An off-centre donor in a parabolic dot

The confinement has ω_x = 1, ω_y = 1 and ω_z = 0.25. In effective atomic units and without spin, H = ½p² + ½(x − 2)² + ½y² + 0.03125z² − 1/r. Enclose E, the lowest level with even parity under y → −y and even parity under z → −z, in the 3D continuum.

Bounds, including intermediate ones, are rounded outwards (lower ones down, upper ones up). Gaps and percentages come from the printed numbers.

Expanded, H = H₀ − 1/r with H₀ = ½p² + ½ρ² + 0.03125z² − 2x + 2, where ρ² = x² + y². Its normal modes have Ω = 1 along x; Ω = 1 along y; Ω = 0.25 along z. So its spectrum in the sector starts at E₀ = 1.125.

Dropping the harmonic terms leaves the Coulomb level n = 1, so E ≥ −1/2. Giving 0.345p² to the attraction puts its level n = 1 at −0.5/0.69. Then H₀ − 0.345p² starts at 1.125·√0.31 ≥ 0.6263. Together, E ≥ −0.0984. From above, the trial function e^(−λr) with nℓ, abs(m) = 1s, 0 has ⟨H⟩ = 0.5λ² − λ + 2 + (33/32)/λ², and λ = 1.6 gives E ≤ 2.0829.

To prove E ≥ ε, show that H − ε has no negative eigenvalue. For a share t of the kinetic energy, write H − ε = [t(p² + λ²)/2 − 1/r] + W. The bracket is diagonal in the Sturmians, which are Coulomb functions with the common exponent λ and ⟨1/r⟩ = 1. Its entries are tλn − 1, with n = radial nodes + ℓ + 1, so only the first few are negative. If W ≥ 0, then W ≥ WP(PWP)⁻¹PW for any projector P (Aronszajn), and with P on a few Sturmians that leaves a finite matrix. For one function φ, with w = ⟨s, Wφ⟩ on each Sturmian s, the determinant changes sign, so that one negative eigenvalue is lifted, if ⟨φ, Wφ⟩ + Σw²/(tλn − 1) < 0. Sturmians left out of a table have w = 0.

Take t = 0.3, λ = 2 and ε = 0.34. Then H₀ − 0.15p² starts at 1.125·√0.7 ≥ 0.94124. That is at least ε + tλ²/2 = 0.94, so W ≥ 0. For the single Sturmian φ with nℓ, abs(m) = 1s, 0,
  Wφ = [1.4/r − 0.34 + ½ρ² + 0.03125z² − 2x]φ.
The table has each operator's element between s and φ at λ = 1. By scaling, w is their sum with the weights −0.34/2 = −0.17, 0.5/2³ = 0.0625, 0.03125/2³ ≈ 0.0039063 and −2/2² = −0.5, plus 1.4 for s = φ.
s (nℓ, abs(m)) | overlap | ρ² | z² | x | w | tλn − 1 | w²/(tλn − 1)
1s, 0 | 1 | 2 | 1 | 0 | 1.359 | −0.4 | −4.617
2s, 0 | −√2/2 | −3√2 | −3√2/2 | 0 | −0.1532 | 0.2 | 0.1174
2p, 1 | 0 | 0 | 0 | −√2 | 0.7071 | 0.2 | 2.500
3s, 0 | 0 | 2√3 | √3 | 0 | 0.2233 | 0.8 | 0.06233
3p, 1 | 0 | 0 | 0 | √2/2 | −0.3536 | 0.8 | 0.1563
3d, 0 | 0 | −√6 | √6 | 0 | −0.1435 | 0.8 | 0.02574
4s, 0 | 0 | −1 | −1/2 | 0 | −0.06445 | 1.4 | 0.0030
4d, 0 | 0 | 1 | −1 | 0 | 0.05859 | 1.4 | 0.0025
The last column and ⟨φ, Wφ⟩ = 1.359 add up to −0.39 < 0. That lifts the bracket's only negative entry, so E ≥ 0.34.

Now P takes all Sturmians with n ≤ N. The upper bound is Rayleigh–Ritz's in the same shells, with its own λ, and both are checked in interval arithmetic.
N | functions | λ | t | lower | upper | gap/binding | seconds, given λ
1 | 1 | 2.1 | 0.28 | 0.33 | 2.1 | 3.6 | 0.01
2 | 3 | 1.9 | 0.232 | 0.556 | 1.18 | 1.3 | 0.02
3 | 7 | 1.9 | 0.214 | 0.609 | 0.86 | 0.52 | 0.02
5 | 22 | 1.9 | 0.204 | 0.6345 | 0.678 | 0.090 | 0.02
7 | 50 | 1.9 | 0.2028 | 0.63818 | 0.6438 | 0.012 | 0.05
10 | 125 | 2.5 | 0.1311 | 0.638978 | 0.63928 | 6.2e-4 | 0.2
14 | 308 | 2.5 | 0.131 | 0.639025 | 0.6390587 | 6.9e-5 | 1
17 | 525 | 2.5 | 0.131 | 0.6390525 | 0.6390562 | 7.6e-6 | 2
λ and t are only roughly tuned in each row, so a row can do worse than an earlier bound. The binding energy obeys 0.4859438 ≤ E₀ − E ≤ 0.4859475, and relative gaps use its lower end. The earlier lower bounds fall short of the best upper one by 234% (free atom), 152% (shared kinetic energy) and 62% (one-function projection).

Perturbation theory from −1/2 adds 97/32 at first order, and −3.811 (ℓ = 0), −9 (ℓ = 1) and −375/512 (ℓ = 2) at second order. Its total, −11.0, is below the best lower bound by 2400% of the binding energy.

Keeping only the lowest angular momenta, at N = 14 and the same λ, with t searched afresh:
max ℓ | its weight in ψ at N = 17 (uncertified) | lower | upper
0 | 0.3569 | 0.30 | 2.1
1 | 0.4205 | 0.548 | 1.13
2 | 0.1607 | 0.620 | 0.79
3 | 0.0438 | 0.6344 | 0.687
4 | 0.0135 | 0.6378 | 0.655

The best Ritz function's moments (uncertified), with the first trial's in brackets, are ⟨1/r⟩ ≈ 0.553 (1.60), ⟨x²⟩ ≈ 3.57 (0.391), ⟨y²⟩ ≈ 0.465 (0.391), ⟨z²⟩ ≈ 1.28 (0.391) and ⟨x⟩ ≈ 1.73 (0).

Other levels, bounded the same way:
sector | level | lower | upper | level − E ≥ | ≤
even in y, odd in z | 1 | 1.02271 | 1.02275 | 0.38365 | 0.38370
odd in y, even in z | 1 | 1.70965 | 1.70969 | 1.07059 | 1.07064
odd in y, odd in z | 1 | 2.04782 | 2.04794 | 1.40876 | 1.40889

The sector's lowest level of H + gx is concave in g, and its slope is the mean ⟨x⟩. So the chords between lower bounds at ±g and E ≤ 0.6390562 enclose that mean.
g | lower at g | lower at −g | mean ≥ | ≤
0.6 | 1.4406224 | −0.6231854 | 1.33 | 2.11
0.06 | 0.7405818 | 0.5328218 | 1.692 | 1.771
0.006 | 0.6494189 | 0.6286397 | 1.7271 | 1.7361